Density-matrix bounds for formaldazine (H₂CNNCH₂) as the C1–N1 bond stretches, (6e, 6o)

The model geometry is C2, with these bond lengths in Å: C1–N1, C2–N2 1.26; N1–N2 1.27; C1–H1, C2–H3 1.09; C1–H2, C2–H4 1.08. Angles: N2–N1–C1 132°, H1–C1–N1 124°, H2–C1–N1 118°. Dihedrals: C2–N2–N1–C1 102°, N2–N1–C1–H1 −10°, H2–C1–N1–N2 169°. From there C1–N1 is set to r = 1.1, 1.26, 1.5, 1.8, 2.1, 2.5 and 3.2 Å, the pieces moving rigidly. At each point H is the Coulomb Hamiltonian of 6 electrons in the 6 natural orbitals of a singlet CASSCF/6-31G solution, with 12 inner orbitals kept full. This finite model is defined by its integrals in double precision, and its lower bounds say nothing about the continuum.

Orbitals at 1.26 Å (main atomic weights):
1: σ(C1–N1); N1 2p 47%, C1 2p 32%
2: π(C1–N1); C1 2p 49%, N1 2p 48%
3: π(C2–N2); C2 2p 50%, N2 2p 46%
4: π*(C2–N2); C2 2p 50%, N2 2p 45%
5: π*(C1–N1); C1 2p 50%, N1 2p 44%
6: σ*(C1–N1); C1 2p 31%, C1 2s 23%, N1 2p 22%

E(r) is H's lowest singlet eigenvalue, in millihartree (mEh) from −186.763 hartree. The correlation energy will mean its depth below the restricted Hartree–Fock solution of H that is reached from Φ, the closed-shell determinant of these orbitals with most weight in that state. How do the lower bounds hold up along this path, and do MP2 or coupled cluster fall below them?

Energy bounds are rounded outwards (lower ones down, upper ones up), and MP2, CCSD and CCSD(T) energies towards E. The bounds' gaps, and the percentages that follow, come from the printed numbers.

⟨H⟩ is linear in the one- and two-electron density matrices (the moments), so its minimum under conditions that every state obeys is a lower bound, here certified in interval arithmetic. The minimizing moments are called the optimum. With annihilators a, occupations n = a†a and their total N, ⟨B†B⟩ ≥ 0 for any linear combination B of monomials aa (D), a†a† (Q) or a†a (G). For aaa (T1) or a†aa (T2), the three-electron terms cancel in ⟨B†B + BB†⟩ ≥ 0. The moments are spin-invariant, and obey the sum rules ⟨X(N − 6)⟩ = ⟨XS_z⟩ = 0 for X = 1 or a†a.

Full CI gives the trial state Ψ, which is numerically exact, so the gaps below are the lower bounds' own slack.
r | natural occupations | weight of Φ | correlation energy | E ≤
1.1 Å | 1.99 1.95 1.90 0.10 0.05 0.01 | 0.92 | 87.7 | −35.229
1.26 Å | 1.98 1.92 1.90 0.10 0.08 0.02 | 0.91 | 103 | −102.805
1.5 Å | 1.96 1.90 1.85 0.15 0.10 0.04 | 0.86 | 130 | −71.952
1.8 Å | 1.93 1.88 1.69 0.31 0.12 0.08 | 0.77 | 173 | 5.760
2.1 Å | 1.91 1.70 1.43 0.57 0.30 0.09 | 0.58 | 218 | 54.481
2.5 Å | 1.90 1.34 1.15 0.85 0.65 0.10 | 0.33 | 187 | 68.464
3.2 Å | 1.90 1.11 1.03 0.97 0.89 0.10 | 0.21 | 155 | 67.664

Lower bounds, with each gap as a share of the correlation energy:
r | DQ | DQG | DQG+T1 | DQG+T1+T2
1.1 Å | −186.3 (172%) | −36.910 (1.9%) | −35.804 (0.66%) | −35.271 (0.048%)
1.26 Å | −318 (209%) | −105.57 (2.7%) | −103.802 (0.97%) | −102.912 (0.10%)
1.5 Å | −424 (271%) | −77.50 (4.3%) | −73.98 (1.6%) | −72.332 (0.29%)
1.8 Å | −638 (372%) | −4.92 (6.2%) | 1.94 (2.2%) | 4.662 (0.63%)
2.1 Å | −741 (365%) | 43.17 (5.2%) | 50.16 (2.0%) | 53.029 (0.67%)
2.5 Å | −802 (465%) | 59.49 (4.8%) | 66.503 (1.0%) | 67.930 (0.29%)
3.2 Å | −867 (603%) | 61.95 (3.7%) | 67.050 (0.40%) | 67.590 (0.048%)
mean seconds | 0.2 | 0.3 | 0.5 | 2.6

Next is the DQG optimum, uncertified. An eigenvalue is the least value of a condition's mean square over B with coefficients of norm 1 (– if above −10⁻⁵).
r | DQG gap | largest difference from Ψ's occupations | T1 eigenvalue | T2 eigenvalue | gap closed by T1
1.1 Å | 1.681 | 0.0030 | −0.0025 | −0.0042 | 66%
1.26 Å | 2.765 | 0.0059 | −0.0041 | −0.0064 | 64%
1.5 Å | 5.548 | 0.012 | −0.0090 | −0.012 | 63%
1.8 Å | 10.68 | 0.011 | −0.016 | −0.026 | 64%
2.1 Å | 11.311 | 0.059 | −0.026 | −0.039 | 62%
2.5 Å | 8.974 | 0.042 | −0.040 | −0.068 | 78%
3.2 Å | 5.714 | 0.028 | −0.045 | −0.076 | 89%

At 1.26 Å, Ψ has the leading weights |222000⟩ 0.906, |220200⟩ 0.045, |202020⟩ 0.031 (digits are occupations of that point's natural orbitals, in order). The DQG optimum violates T1, for example on orbitals 2 [π(C1–N1)], 3 [π(C2–N2)], 4 [π*(C2–N2)] and 5 [π*(C1–N1)]. Take B₁ = a₄↓a₄↑a₂↑ and B₂ = a₅↑a₄↓a₃↑ (braces are anticommutators).
rounded mean of | Ψ | DQG
{B₁†, B₁} = n₂↑n₄↑n₄↓ + (1−n₂↑)(1−n₄↑)(1−n₄↓) = 1 − n₂↑ − n₄↑ − n₄↓ + n₂↑n₄↑ + n₂↑n₄↓ + n₄↑n₄↓ | 0.0822 | 0.0816
{B₂†, B₂} = n₃↑n₄↓n₅↑ + (1−n₃↑)(1−n₄↓)(1−n₅↑) | 0.0007 | −0.0001
{B₁†, B₂} = −[n₄↓ + (1−n₄↓)]a†₂↑a†₄↑a₅↑a₃↑ = −a†₂↑a†₄↑a₅↑a₃↑ | −0.0050 | −0.0108
The last column's −0.0001 for B₂ is already impossible, and the cross term makes it worse. For B = B₁ + 5B₂, ⟨B†B + BB†⟩ = 0.0816 − 25×0.0001 − 10×0.0108 = −0.0289, against 0.0497 in Ψ. Alone, this 2×2 block gives E ≥ −105.55, closing 0.7% of the gap.

That optimum also violates T2, for example on orbitals 2 [π(C1–N1)], 3 [π(C2–N2)], 4 [π*(C2–N2)] and 5 [π*(C1–N1)]. Take B₁ = a†₄↓a₅↑a₃↑ and B₂ = a†₄↓a₄↑a₂↑.
rounded mean of | Ψ | DQG
{B₁†, B₁} = n₃↑(1−n₄↓)n₅↑ + (1−n₃↑)n₄↓(1−n₅↑) = n₄↓ − n₃↑n₄↓ + n₃↑n₅↑ − n₄↓n₅↑ | 0.0820 | 0.0809
{B₂†, B₂} = n₂↑n₄↑(1−n₄↓) + (1−n₂↑)(1−n₄↑)n₄↓ | 0.0006 | −0.0003
{B₁†, B₂} = [(1−n₄↓) + n₄↓]a†₃↑a†₅↑a₄↑a₂↑ = a†₃↑a†₅↑a₄↑a₂↑ | 0.0050 | 0.0108
The last column's −0.0003 for B₂ is already impossible, and the cross term makes it worse. For B = B₁ − 5B₂, ⟨B†B + BB†⟩ = 0.0809 − 25×0.0003 − 10×0.0108 = −0.0346, against 0.0470 in Ψ. Alone, this 2×2 block gives E ≥ −105.55, closing 0.7% of the gap.

At 2.1 Å, where the DQG gap is largest in mEh, Ψ has the leading weights |222000⟩ 0.580, |220200⟩ 0.194, |211110⟩ 0.069. The DQG optimum violates T1, for example on orbitals 3 [π(C1–N1)], 4 [π*(C1–N1)] and 5 [σ*(C1–N1)]. Take B₁ = a₅↓a₅↑a₄↑ and B₂ = a₄↑a₃↓a₃↑.
rounded mean of | Ψ | DQG
{B₁†, B₁} = n₄↑n₅↑n₅↓ + (1−n₄↑)(1−n₅↑)(1−n₅↓) = 1 − n₄↑ − n₅↑ − n₅↓ + n₄↑n₅↑ + n₄↑n₅↓ + n₅↑n₅↓ | 0.635 | 0.655
{B₂†, B₂} = n₃↑n₃↓n₄↑ + (1−n₃↑)(1−n₃↓)(1−n₄↑) | 0.002 | −0.002
{B₁†, B₂} = [n₄↑ + (1−n₄↑)]a†₅↑a†₅↓a₃↓a₃↑ = a†₅↑a†₅↓a₃↓a₃↑ | −0.030 | −0.071
The last column's −0.002 for B₂ is already impossible, and the cross term makes it worse. For B = B₁ + 6B₂, ⟨B†B + BB†⟩ = 0.655 − 36×0.002 − 12×0.071 = −0.269, against 0.347 in Ψ. Alone, this 2×2 block gives E ≥ 43.36, closing 1.7% of the gap.

That optimum also violates T2, for example on orbitals 2 [σ(C1–N1)], 3 [π(C1–N1)], 4 [π*(C1–N1)] and 5 [σ*(C1–N1)]. Take B₁ = a†₃↓a₃↑a₂↑ and B₂ = a†₅↓a₄↑a₃↑.
rounded mean of | Ψ | DQG
{B₁†, B₁} = n₂↑n₃↑(1−n₃↓) + (1−n₂↑)(1−n₃↑)n₃↓ = n₃↓ + n₂↑n₃↑ − n₂↑n₃↓ − n₃↑n₃↓ | 0.005 | 0.000
{B₂†, B₂} = n₃↑n₄↑(1−n₅↓) + (1−n₃↑)(1−n₄↑)n₅↓ | 0.003 | −0.001
{B₁†, B₂} = −[n₃↑ + (1−n₃↑)]a†₂↑a†₅↓a₄↑a₃↓ = −a†₂↑a†₅↓a₄↑a₃↓ | −0.001 | 0.008
The last column's −0.001 for B₂ is already impossible, and the cross term makes it worse. For B = B₁ − B₂, ⟨B†B + BB†⟩ = 0.000 − 0.001 − 2×0.008 = −0.017, against 0.010 in Ψ. Alone, this 2×2 block gives E ≥ 43.29, closing 1.1% of the gap.

At 3.2 Å, Ψ has the leading weights |211110⟩ 0.223, |222000⟩ 0.210, |220200⟩ 0.191. The DQG optimum violates T2, for example on orbitals 2 [σ(C1–N1)], 3 [π(C1–N1)], 4 [π*(C1–N1)] and 5 [σ*(C1–N1)]. Take B₁ = a†₅↓a₄↑a₂↑ and B₂ = a†₄↓a₄↑a₃↑.
rounded mean of | Ψ | DQG
{B₁†, B₁} = n₂↑n₄↑(1−n₅↓) + (1−n₂↑)(1−n₄↑)n₅↓ = n₅↓ + n₂↑n₄↑ − n₂↑n₅↓ − n₄↑n₅↓ | 0.372 | 0.473
{B₂†, B₂} = n₃↑n₄↑(1−n₄↓) + (1−n₃↑)(1−n₄↑)n₄↓ | 0.162 | 0.053
{B₁†, B₂} = −[n₄↑ + (1−n₄↑)]a†₂↑a†₄↓a₅↓a₃↑ = −a†₂↑a†₄↓a₅↓a₃↑ | 0.238 | 0.214
In the last column the cross term's size exceeds the Cauchy–Schwarz limit √(0.473×0.053) = 0.158. For B = B₁ − 2B₂, ⟨B†B + BB†⟩ = 0.473 + 4×0.053 − 4×0.214 = −0.171, against 0.068 in Ψ. Alone, this 2×2 block, the better of two tried, gives E ≥ 62.14, closing 3.3% of the gap.

MP2, CCSD (iterated from the CISD amplitudes) and CCSD(T) are floating-point values for the same H, on the restricted Hartree–Fock solution that Φ relaxes to. A value below a lower bound is marked with the first rung that shows it. A – means that the method was not run, the reference being too poor, or did not converge. Unmarked values lie above E.
r | HOMO–LUMO gap (hartree) | MP2 | CCSD | CCSD(T)
1.1 Å | 0.65 | −8.4 | −35.061 | −35.107
1.26 Å | 0.64 | −72.7 | −102.43 | −102.52
1.5 Å | 0.52 | −36.8 | −70.72 | −71.03
1.8 Å | 0.39 | 53.4 | 10.2 | 7.42
2.1 Å | 0.33 | 205.4 | 72.9 | 13.1 < DQG
2.5 Å | 0.38 | 230.2 | – | –
3.2 Å | 0.43 | 198.5 | – | –
CCSD(T) is below this H's exact energy at 2.1 Å, by at least 53.029 − 13.1 = 39.929 mEh (18% of the correlation energy).

One point's lower bound and another's upper bound enclose E(3.2 Å) − E(1.26 Å), which the trial energies put at 170.469.
conditions | at least | at most | width over that
DQG | 61.95 − (−102.805) = 164.755 | 67.664 − (−105.57) = 173.234 | 5.0%
DQG+T1 | 67.050 − (−102.805) = 169.855 | 67.664 − (−103.802) = 171.466 | 0.95%
DQG+T1+T2 | 67.590 − (−102.805) = 170.395 | 67.664 − (−102.912) = 170.576 | 0.11%
DQG proves that 1.26 Å is the lowest of these points in this orbital space, whereas DQ cannot rule out 1.1 Å, 1.5 Å, 1.8 Å, 2.1 Å, 2.5 Å or 3.2 Å.